Weighted clusters for the spin-1 Heisenberg model on the frustrated bilayer kagome lattice, J = (1, 1, 0.6)

Spins 1 sit on the infinite frustrated bilayer kagome lattice. Its 2D cell has six sites (A1 to A6), and A3(−1,1) is A3 shifted by (−1,1) cells. Each cell's 27 bonds form three symmetry classes:
class 1, J₁ = 1: A1–A3, A1–A3(−1,1), A1–A5, A1–A5(0,1), A2–A4, A2–A4(1,−1), A2–A6, A2–A6(1,0), A3–A5, A3–A5(1,0), A4–A6, A4–A6(0,1) (in a layer, making separate nets)
class 2, J₂ = 1: A1–A4, A2–A3, A5–A6 (rungs, making dimers)
class 3, J₃ = 0.6: A1–A2, A1–A2(−1,1), A1–A6, A1–A6(0,1), A2–A5, A2–A5(1,0), A3–A4, A3–A4(1,−1), A3–A6, A3–A6(1,0), A4–A5, A4–A5(0,1) (diagonals between the layers, making a connected net)
H = Σ J Sᵢ·Sⱼ counts each bond once, with ħ = 1. Bound the ground-state energy per site, e.

Bounds are rounded outwards (lower ones down, upper ones up). Gaps and percentages come from the printed numbers.

Let c₁, c₂, c₃ be the means of ⟨S·S⟩ over each class. Then e = 2c₁ + 0.5 c₂ + 1.2 c₃. Adding angular momenta shows −c₂ ≥ −1 on a bond, 3c₁ ≥ −3 on a triangle (A1, A3, A5) and 6c₁ + 3c₂ + 6c₃ ≥ −6 on a 6-site simplex (A1, A2, A3, A4, A5, A6). Multiplying by 0.1, 4/15 and 0.2 and summing gives e ≥ −2.1000.

Any state bounds e from above. These repeat a unit along the given cell vectors, perhaps with commuting or disjoint gates on top, so that interval arithmetic can evaluate them on the infinite lattice.
optimized unit | repeated by | e ≤
six unentangled spins | (1,0) (0,1) | −1.1 + 10⁻⁶
six spins with 27 commuting gates exp(−iθSᶻSᶻ), one a bond, in local axes | (1,0) (0,1) | −1.3447
one 10-site and one 8-site cluster | (1,0) (1,−3) | −1.2680
one 6-site cluster joined by two 3-site gates | (1,0) (0,1) | −1.4048

For Anderson's cluster bound, spread one cell's total couplings, 12 for c₁, 3 for c₂ and 7.2 for c₃, over the matching terms in a cluster, to make an operator W. Averaged over its symmetry copies, ⟨W⟩ = 6e in the ground state, so e ≥ λ/6 for its lowest eigenvalue λ. The weights can be tuned, and other terms added with weights that cancel over equivalent places, since neither changes that average. These are six of 43 clusters tried with tuned weights, each the best trade-off of bound and simplicity in its size range, except V, picked as a weaker contrast:
I, a tetrahedron: A1, A2, A4, A6
II, a 5-site simplex: A1, A2, A4, A5, A6
III, a 5-site simplex with two of its 13 neighbours: A1, A2, A4, A5, A6, A6(1,0), A4(1,−1)
IV, a 6-site simplex with two of its twelve neighbours: A1, A2, A3, A4, A5, A6, A5(1,0), A1(1,−1)
V, a tetrahedron with four of its ten neighbours: A1, A2, A3, A4, A5(1,0), A5(0,1), A6(1,0), A6(0,1)
VI, a class-2 bond with its eight neighbours: A1, A4, A2, A3, A5, A6, A5(0,1), A6(0,1), A2(−1,1), A3(−1,1)

The table has certified lower bounds on e, with the number of free weights in brackets. The gap is from a row's best bound to the best trial state's energy, relative to that energy's magnitude, 1.4048.
cluster | sites | bonds by class | equal weights | tuned weights | added pair terms | added four-site terms | gap | seconds
I | 4 | 3+1+2 | −2.6334 | −2.4667 (1) | −2.4667 (2) | none free | 76% | <0.1
II | 5 | 4+2+4 | −2.5219 | −2.0729 (3) | −2.0341 (6) | −2.0328 (7) | 45% | 0.1
III | 7 | 7+2+4 | −2.1269 | −1.8627 (5) | −1.8493 (10) | −1.8473 (14) | 31% | 0.3
IV | 8 | 9+3+8 | −1.8777 | −1.7426 (9) | −1.7099 (18) | −1.6884 (51) | 20% | 2
V | 8 | 6+4+6 | −3.6208 | −3.5486 (3) | −3.5486 (6) | −3.5486 (16) | 153% | 0.5
VI | 10 | 12+5+12 | −1.7297 | −1.6665 (3) | −1.6389 (6) | not run | 17% | 5
On VI, tuned weights close 19% of the gap from −1.7297 and added pair terms 8.5%. The 7 sites of III beat the 8 of V by 1.7013.

Number the sites of VI from 1 to 10. Each row's terms share its weight evenly.
for | terms | equal weight | mean in a ground state of that W | tuned weight
c₁ | 1–4, 1–5, 1–7, 1–10, 2–3, 2–6, 2–8, 2–9 | 8 | −0.711 | 9.35
c₁ | 3–6, 4–5, 7–10, 8–9 | 4 | −1.000 | 2.65
c₂ | 1–2 | 0.6 | 0.844 | 1.19
c₂ | 3–4, 5–6, 7–8, 9–10 | 2.4 | 0.230 | 1.81
c₃ | 1–3, 1–6, 1–8, 1–9, 2–4, 2–5, 2–7, 2–10 | 4.8 | −0.480 | 5.21
c₃ | 3–5, 4–6, 7–9, 8–10 | 2.4 | 0.230 | 1.99
Equal weights let c₃ be −0.480 on 1–3 but 0.230 on the equivalent 3–5. Tuning gives these two terms the weights 0.65 and 0.50, and both means become −0.353 in a mixture of the tuned W's lowest states. For total Sᶻ = 2, 3, 4, 5, 6, W's lowest levels are −10.0021, −10.0021, −10.0021, −9.5040, −8.9973, and no other sector goes below the least of them. With these rounded weights, interval Cholesky factorization proves W ≥ −10.0022, so e ≥ −1.6671. The table's −1.6665 comes from a separate certificate, with the weights tuned to seven decimals.

That optimum still tells apart operators that the lattice makes equivalent. Added terms equalize the set below, the best of up to four tried, using one of the three further free weights.
added terms | mean beforehand | weight
(S·S)² on 1–4, 1–5, 1–7, 1–10, 2–3, 2–6, 2–8, 2–9 | 1.512 | 0.611
(S·S)² on 3–6, 4–5, 7–10, 8–9 | 1.060 | −0.611
The six earlier weights are now 9.364, 2.636, 1.447, 1.553, 5.632, 1.568. With this rounding, W ≥ −9.8343, so e ≥ −1.6391, a gain of 0.028. The table's −1.6389 comes from a separate certificate, with all six free weights tuned to seven decimals.

The best lower bound is the table's entry for VI with added pair terms, whose certificate isn't printed. So −1.6389 ≤ e ≤ −1.4048, which is 0.3048 to 0.5389 below the unentangled state's −1.1.
uncertified mean | optimum of cluster VI | best trial state | difference × coefficient in e
c₁ | −0.7314 | −0.6589 | 0.1450
c₂ | 0.7382 | 0.7503 | 0.0061
c₃ | −0.4542 | −0.3852 | 0.0828
The last column adds up to 0.2339, which differs from cluster VI's gap of 0.2341 owing to rounding.

Retuning cluster IV, without added terms, at other values of J₂ gives these bounds, beside its uncertified means:
J₂ | e ≥ | c₁ | c₂ | c₃
0.25 | −2.1144 | −0.70 | 1.00 | −0.70
0.5 | −1.9894 | −0.70 | 1.00 | −0.70
0.75 | −1.8645 | −0.70 | 1.00 | −0.70
1.25 | −1.6953 | −0.74 | −0.78 | 0.22
1.5 | −1.8510 | −0.64 | −1.48 | 0.45
2 | −2.2616 | −0.53 | −1.74 | 0.45
Used as a trial state at another J₂, the original ground state has energy e + (0.5 c₂)(J₂ − 1), which can't be below that row's bound. Since e ≤ −1.4048, J₂ = 2 gives c₂ ≥ (−2.2616 + 1.4048)/0.5 ≥ −1.714.